A lower bound worked in full for cis-difluorodiazene (FNNF) with N1–F1 at 2.3 Å, (4e, 4o)

The model geometry is planar C2v, with these bond lengths in Å: N1–F1, N2–F2 1.36; N1–N2 1.21. Angle: F1–N1–N2 115°. Dihedral: F1–N1–N2–F2 0°. From there N1–F1 is set to 2.3 Å, the pieces moving rigidly. H is the Coulomb Hamiltonian of 4 electrons in the 4 natural orbitals of a ¹A′ CASSCF/def2-SVP solution, with 14 inner orbitals (12 a′, 2 a″) kept full.

Orbitals (Cs labels; main atomic weights):
1 (a″): π(N1–N2); N1 2p 50%, N2 2p 49%
2 (a′): σ(N1–F1); F1 2p 54%, N1 2p 40%
3 (a′): σ*(N1–F1); N1 2p 46%, F1 2p 45%
4 (a″): π*(N1–N2); N1 2p 50%, N2 2p 48%

With E_pq = Σ_σ a†_pσ a_qσ, and leaving out the constant energy of the nuclei and inner orbitals, H = Σ h_pq E_pq + ½ Σ (pq|rs)(E_pq E_rs − δ_qr E_ps). The integrals below, rounded to whole millihartrees (mEh), define this finite model, whose lower bounds say nothing about the continuum. Those not related to them by permutation symmetry are zero.
h₁₁ = −1827, h₂₂ = −1634, h₃₃ = −1580, h₄₄ = −1499, h₁₄ = 130, h₂₃ = −137
(11|11) = 554, (22|22) = 508, (33|33) = 524, (44|44) = 604, (11|22) = 335, (11|33) = 362, (11|44) = 567, (22|33) = 512, (22|44) = 346, (33|44) = 376
(12|12) = 9, (13|13) = 10, (14|14) = 185, (23|23) = 272, (24|24) = 10, (34|34) = 12
(11|14) = −1, (11|23) = 144, (12|13) = 9, (12|24) = −6, (12|34) = −6, (13|24) = −6, (13|34) = −7, (14|22) = −66, (14|23) = −41, (14|33) = −73, (14|44) = −1, (22|23) = −96, (23|33) = −71, (23|44) = 154, (24|34) = 10

Enclose its lowest singlet energy E by a trial state and a certificate short enough to check.

Energy bounds are rounded outwards (lower ones down, upper ones up), and floors on eigenvalues and the certificate's constant are rounded down. Gaps come from the printed energies.

The determinant Φ with occupations |2200⟩ has E₀ = 2h₁₁ + 2h₂₂ + (11|11) + (22|22) + 4(11|22) − 2(12|12) = −4538. These orthogonal functions have its spin:
E₃₂²Φ/2, with coupling to Φ (23|23) = 272, lies −2h₂₂ + 2h₃₃ − (22|22) + (33|33) − 4(11|22) + 4(11|33) + 2(12|12) − 2(13|13) = 230 above it
E₄₁²Φ/2, with coupling to Φ (14|14) = 185, lies −2h₁₁ + 2h₄₄ − (11|11) + (44|44) − 4(11|22) + 4(22|44) + 2(12|12) − 2(24|24) = 748 above it
E₃₁²E₄₂²Φ/4, with coupling to Φ 0
On Φ and these, H − E₀ has the lower triangle [0; 272, 230; 185, 0, 748; 0, 185, 272, 988]. The coefficients 1, −0.66, −0.23, 0.15 give E ≤ −4538 − 337.5508/1.511 ≤ −4761.39. Full CI, which is numerically exact, gives E ≤ −4762.750, so the correlation energy E₀ − E is 224.750 mEh.

On 4 electrons, H is a sum over pairs of K = (h + h′)/3 + v, where h and h′ act on the pair's two electrons and v is their repulsion. A singlet has on average 3 singlet and 3 triplet pairs. Each costs at least K's lowest eigenvalue for its spin (the D condition). The normalized pair 11 has 2×(−1827)/3 + 554 = −664.0, and 12 has (−1827 − 1634)/3 + 335 ± 9. Here are K's blocks, as rounded lower triangles, each with a floor on its eigenvalues that was proved by exact elimination.
Singlet 11, 14, 22, 23, 33, 44: [−664.0; 59.9, −356.7; 9.0, −8.5, −581.3; 12.7, −12.0, −200.3, −287.3; 10.0, −9.9, 272.0, −165.0, −529.3; 185.0, 59.9, 10.0, 14.1, 12.0, −395.3] ≥ −831.9
Singlet 12, 13, 24, 34: [−809.7; 107.3, −763.7; −28.7, −47.0, −688.3; −47.0, −36.7, 118.3, −638.3] ≥ −898.3
Triplet 12, 13, 24, 34: [−827.7; 89.3, −783.7; 16.7, 35.0, −708.3; 35.0, 22.7, 98.3, −662.3] ≥ −899.8
Triplet 14: at least −726.7
Triplet 23: at least −831.4
So E ≥ −3×898.3 − 3×899.8 = −5394.3, a gap of 281% of the correlation energy.

Holes give the Q condition. The full shell has the Fock elements F₁₁ = −1827 + 554 + 2×335 − 9 + 2×362 − 10 + 2×567 − 185 = 1051, F₂₂ = −1634 + 508 + 2×335 − 9 + 2×512 − 272 + 2×346 − 10 = 969, F₃₃ = −1580 + 524 + 2×362 − 10 + 2×512 − 272 + 2×376 − 12 = 1150, F₄₄ = −1499 + 604 + 2×567 − 185 + 2×346 − 10 + 2×376 − 12 = 1476, F₁₄ = −137 and F₂₃ = 273, and the energy tr(h + F) = −1894. Its 4 holes have −F for h and the same repulsion, and form 3 singlet and 3 triplet pairs.
Singlet 11, 14, 22, 23, 33, 44: [−146.7; 63.2, −90.3; 9.0, −8.5, −138.0; 12.7, −12.0, −264.5, 77.7; 10.0, −9.9, 272.0, −229.1, −242.7; 185.0, 63.2, 10.0, 14.1, 12.0, −380.0] ≥ −484.5
Singlet 12, 13, 24, 34: [−329.3; 62.0, −361.7; −26.3, −47.0, −459.0; −47.0, −34.3, 73.0, −487.3] ≥ −549.8
Triplet 12, 13, 24, 34: [−347.3; 44.0, −381.7; 14.3, 35.0, −479.0; 35.0, 20.3, 53.0, −511.3] ≥ −553.0
Triplet 14: at least −460.4
Triplet 23: at least −466.4
So E ≥ −1894 − 3×549.8 − 3×553.0 = −5202.4, a gap of 196%.

Subtracting squares first does better. Let γ_pq = ⟨E_pq⟩ and Γ_pq,rs = Σ_στ ⟨a†_pσ a†_qτ a_sτ a_rσ⟩ = Γ_qp,sr = Γ_rs,pq in a real state, so that ⟨H⟩ = Σ h_pq γ_pq + ½ Σ (pr|qs) Γ_pq,rs. ‖B‖² is ⟨B†B⟩ summed over any spin components, P†_pq = a†_p↑a†_q↓ + a†_q↑a†_p↓ (one term if p = q), and σ_pq = a†_p σ a_q with Pauli's matrices.
s₁ = ‖P†₂₂ − 0.84P†₂₃ + 0.62P†₃₃‖² = 2.7956 − 1.7056γ₂₂ − 1.09γ₃₃ + 2.7216γ₂₃ + 0.5Γ₂₂,₂₂ + 0.7056Γ₂₃,₂₃ + 0.7056Γ₂₃,₃₂ + 0.1922Γ₃₃,₃₃ − 1.68Γ₂₂,₂₃ + 0.62Γ₂₂,₃₃ − 1.0416Γ₂₃,₃₃
s₂ = ‖E₁₄ + 0.25E₄₁ − 0.19E₃₂ − 0.16E₂₃‖² = 0.0625γ₁₁ + 0.0361γ₂₂ + 0.0256γ₃₃ + γ₄₄ + 1.0625Γ₁₄,₄₁ + 0.0617Γ₂₃,₃₂ + 0.5Γ₁₁,₄₄ − 0.46Γ₁₂,₄₃ − 0.415Γ₁₃,₄₂ + 0.0608Γ₂₂,₃₃
s₃ = ‖P†₁₁ + 0.98P†₁₄ + 0.23P†₄₄‖² = 2.9737 − 1.9604γ₁₁ − 1.0133γ₄₄ − 2.4108γ₁₄ + 0.5Γ₁₁,₁₁ + 0.9604Γ₁₄,₁₄ + 0.9604Γ₁₄,₄₁ + 0.02645Γ₄₄,₄₄ + 1.96Γ₁₁,₁₄ + 0.23Γ₁₁,₄₄ + 0.4508Γ₁₄,₄₄
s₄ = ‖σ₁₄ − 0.25σ₄₁‖² = 0.1875γ₁₁ + 3γ₄₄ − 2.125Γ₁₄,₁₄ − 1.0625Γ₁₄,₄₁ + 1.5Γ₁₁,₄₄
s₅ = ‖P†₁₄ − 0.92P†₁₁ − 0.24P†₄₄‖² = 2.904 − 1.8464γ₁₁ − 1.0576γ₄₄ + 2.32γ₁₄ + 0.4232Γ₁₁,₁₁ + Γ₁₄,₁₄ + Γ₁₄,₄₁ + 0.0288Γ₄₄,₄₄ − 1.84Γ₁₁,₁₄ + 0.2208Γ₁₁,₄₄ − 0.48Γ₁₄,₄₄
s₆ = ‖E₁₂ + 0.87E₁₃ − 0.36E₄₂‖² = 1.1296γ₂₂ + 0.7569γ₃₃ + 1.74γ₂₃ + Γ₁₂,₂₁ + 0.7569Γ₁₃,₃₁ + 0.1296Γ₂₄,₄₂ − 0.72Γ₁₂,₂₄ + 1.74Γ₁₂,₃₁ − 0.6264Γ₁₂,₃₄
s₇ = ‖E₁₃ − 0.81E₁₂ + 0.16E₄₂‖² = 0.6817γ₂₂ + γ₃₃ − 1.62γ₂₃ + 0.6561Γ₁₂,₂₁ + Γ₁₃,₃₁ + 0.0256Γ₂₄,₄₂ − 0.2592Γ₁₂,₂₄ − 1.62Γ₁₂,₃₁ + 0.32Γ₁₂,₃₄

In ⟨H⟩ − 208.6s₁ − 165s₂ − 70s₃ − 27.6s₄ − 17.7s₅ − 11s₆ − 2s₇, these coefficients change:
constant: −2.7956×208.6 − 2.9737×70 − 2.904×17.7 ≥ −842.73
γ₁₁: −1827 − 0.0625×165 + 1.9604×70 − 0.1875×27.6 + 1.8464×17.7 ≈ −1672.58
γ₂₂: −1634 + 1.7056×208.6 − 0.0361×165 − 1.1296×11 − 0.6817×2 ≈ −1297.96
γ₃₃: −1580 + 1.09×208.6 − 0.0256×165 − 0.7569×11 − 2 ≈ −1367.18
γ₄₄: −1499 − 165 + 1.0133×70 − 3×27.6 + 1.0576×17.7 ≈ −1657.15
γ₁₄: 260 + 2.4108×70 − 2.32×17.7 ≈ 387.69
γ₂₃: −274 − 2.7216×208.6 − 1.74×11 + 1.62×2 ≈ −857.63
Γ₁₁,₁₁: 277 − 0.5×70 − 0.4232×17.7 ≈ 234.51
Γ₁₂,₂₁: 9 − 11 − 0.6561×2 ≈ −3.31
Γ₁₃,₃₁: 10 − 0.7569×11 − 2 ≈ −0.33
Γ₁₄,₁₄: 567 − 0.9604×70 + 2.125×27.6 − 17.7 ≈ 540.72
Γ₁₄,₄₁: 185 − 1.0625×165 − 0.9604×70 + 1.0625×27.6 − 17.7 ≈ −45.92
Γ₂₂,₂₂: 254 − 0.5×208.6 = 149.7
Γ₂₃,₂₃: 512 − 0.7056×208.6 ≈ 364.81
Γ₂₃,₃₂: 272 − 0.7056×208.6 − 0.0617×165 ≈ 114.63
Γ₂₄,₄₂: 10 − 0.1296×11 − 0.0256×2 ≈ 8.52
Γ₃₃,₃₃: 262 − 0.1922×208.6 ≈ 221.91
Γ₄₄,₄₄: 302 − 0.02645×70 − 0.0288×17.7 ≈ 299.64
Γ₁₁,₁₄: −2 − 1.96×70 + 1.84×17.7 ≈ −106.63
Γ₁₁,₄₄: 185 − 0.5×165 − 0.23×70 − 1.5×27.6 − 0.2208×17.7 ≈ 41.09
Γ₁₂,₂₄: −12 + 0.72×11 + 0.2592×2 ≈ −3.56
Γ₁₂,₃₁: 18 − 1.74×11 + 1.62×2 = 2.1
Γ₁₂,₃₄: −12 + 0.6264×11 − 0.32×2 ≈ −5.75
Γ₁₂,₄₃: −82 + 0.46×165 = −6.1
Γ₁₃,₄₂: −82 + 0.415×165 ≈ −13.53
Γ₁₄,₄₄: −2 − 0.4508×70 + 0.48×17.7 = −25.06
Γ₂₂,₂₃: −192 + 1.68×208.6 ≈ 158.45
Γ₂₂,₃₃: 272 − 0.62×208.6 − 0.0608×165 ≈ 132.64
Γ₂₃,₃₃: −142 + 1.0416×208.6 ≈ 75.28
Sharing each, unrounded, among its equal moments gives new integrals, and a new K.
Singlet 11, 14, 22, 23, 33, 44: [−646.03; 15.98, −615.10; 9.00, −8.49, −565.90; 12.73, −12.00, −90.10, −408.93; 10.00, −9.90, 132.64, −148.91, −467.64; 41.09, 73.66, 10.00, 14.14, 12.00, −505.49] ≥ −659.44
Singlet 12, 13, 24, 34: [−658.49; 2.11, −651.58; −3.17, −12.76, −630.51; −5.92, −15.38, 21.06, −620.11] ≥ −659.45
Triplet 12, 13, 24, 34: [−651.87; 0.01, −650.93; −0.40, 0.76, −647.56; 0.18, 1.38, 1.06, −644.11] ≥ −651.92
Triplet 14: at least −523.28
Triplet 23: at least −638.20
So E ≥ −842.73 − 3×659.45 − 3×651.92 = −4776.84, a gap of 6.3%, and with the short trial state −4776.84 ≤ E ≤ −4761.39.

What each square buys, with the weights optimized afresh each time:
square | E ≥ with those up to it | E ≥ with all but it
s₁ | −4982 | −5297
s₂ | −4910.5 | −4869.8
s₃ | −4843.8 | −4884.8
s₄ | −4821.7 | −4805.1
s₅ | −4792.1 | −4797.4
s₆ | −4778.9 | −4792.1
s₇ | −4776.1 | −4778.9

A semidefinite program over all squares of aa, a†a† and a†a (DQG) certifies −4764.716 (a gap of 0.87%, in 0.04 s). Adding T1 and T2′, the sums of two squares of cubic operators whose three-electron terms cancel, gives −4762.769 (a gap of 0.0085%, in 0.09 s).